The Lipkin–Meshkov–Glick model with 30 fermions: bounds from sums of squares

30 fermions occupy two 30-fold levels a distance 15 apart, in the multiplet of largest quasi-spin. They have the pair-scattering term −(S₊² + S₋²)/2 and a one-body mixing −8 S_x. On the 31 states of S = 15, with [S_x, S_y] = iS_z,
H = −S_x² + S_y² − 8 S_x + 15 S_z.
Bound the lowest eigenvalue E.

Bounds are rounded outwards (lower ones down, upper ones up). Gaps and percentages come from the printed numbers, unless stated otherwise.

A coherent state along the unit vector n has ⟨S_x²⟩ = 217.5 n_x² + 7.5, so ⟨H⟩ = −217.5 n_x² + 217.5 n_y² − 120 n_x + 225 n_z. At n = (√0.84, 0, −0.4), E ≤ −382.68. At the unrounded minimum the curvatures of ⟨H⟩/S are 33.13 and 66.72, so harmonic fluctuations would lower its −382.683 by (√66.72 − √33.13)²/4, to −384.138 (uncertified). With m the projection on the unrounded best n, the states m = 14 and 13 lie 49.9 and 97.3 above m = 15, and |⟨15|H|13⟩| ≈ 12.1. Mixing m ≥ 13 gives E ≤ −384.161, m ≥ 11 gives E ≤ −384.235 and m ≥ 7 gives E ≤ −384.240.

Berezin–Lieb. H is an integral over coherent-state projectors, which resolve the identity, of a function found by S_x → 16 n_x and S_x² → 16·16.5 n_x² − 8. So E is at least that function's minimum on the sphere. The function is −264 n_x² + 264 n_y² − 128 n_x + 240 n_z. Adding 332.64 (n² − 1) and completing squares, E ≥ −332.64 − 64²/68.64 − 120²/332.64 ≥ −435.61.

Real squares. Adding 1.28 times the Casimir S_x² + S_y² + S_z² = 240 gives H + 307.2 = 0.28 S_x² + 2.28 S_y² + 1.28 S_z² − 8 S_x + 15 S_z. Completing each square, E ≥ −307.2 − 4²/0.28 − 7.5²/1.28 ≥ −408.29. Equality would need the sharp values S_x ≈ 14.3, S_y = 0 and S_z ≈ −5.86, against ΔS_y ΔS_z ≥ |⟨S_x⟩|/2 ≈ 7.15.

Complex squares are positive too, and bring in the commutators:
A = 0.2326 S_x − 0.136 iS_y − 3.1855, A†A = 0.05410276 S_x² + 0.018496 S_y² − 1.4818946 S_x + 0.0316336 S_z + 10.14741025,
B = 1.2326 S_z − 1.629 iS_y + 7.432, B†B = 2.653641 S_y² + 1.51930276 S_z² − 2.0079054 S_x + 18.3213664 S_z + 55.234624.
With 1.2326 times the Casimir,
H + 295.824 = 0.2326 S_x² + 2.2326 S_y² + 1.2326 S_z² − 8 S_x + 15 S_z = A†A/0.2326 + B†B/1.2326 + r S_y² − 3.1855²/0.2326 − 7.432²/1.2326,
where r = 2.2326 − 0.136²/0.2326 − 1.629²/1.2326 ≈ 0.00020 > 0. So E ≥ −295.824 − 3.1855²/0.2326 − 7.432²/1.2326 ≥ −384.262.

Diagonalization gives E ≤ −384.24075, which is about 1.56 below the best coherent state's −382.683. Gaps are shares of that 1.56. The ground state's unrounded moments give ⟨A†A/0.2326⟩ ≈ 0.019, ⟨B†B/1.2326⟩ ≈ 0.0011 and ⟨r S_y²⟩ ≈ 0.0010. The harmonic estimate is too high by 6.6%. The best sums of squares of polynomials of degree d in the spin give these bounds, beside the (uncertified) moments of their dual solutions. Each row has its own certificate, which isn't printed, so d = 1 can beat the rounded squares above.
d | operators | E ≥ | gap | ⟨S_x²⟩ | ⟨S_y²⟩ | ⟨S_z²⟩ | ⟨S_x⟩ | ⟨S_z⟩ | time
1 | 4 | −384.26044 | 1.3% | 189.40 | 5.18 | 45.42 | 13.70 | −6.03 | 30 ms
2 | 9 | −384.24076 | 0.00064% | 189.44 | 5.21 | 45.35 | 13.70 | −6.03 | 60 ms
exact | – | −384.24076 | – | 189.44 | 5.21 | 45.35 | 13.70 | −6.03 | –

For other spins, with the linear terms multiplied by S/15, the energy, that scale and each method's gap are below. The row S = 15 uses the figures above, and the others unrounded ones.
S | E ≤ | scale | Berezin–Lieb | real squares | d = 1 | d = 2
7/2 | −20.16 | 0.436 | 2995% | 1253% | 3.4% | 0.28%
15/2 | −94.91 | 0.817 | 3229% | 1460% | 2.2% | ≤0.01%
15 | −384.24 | 1.56 | 3293% | 1542% | 1.3% | 0.00064%
30 | −1546.43 | 3.05 | 3326% | 1585% | 0.67% | ≤0.01%
60 | −6204.99 | 6.03 | 3338% | 1605% | 0.34% | ≤0.01%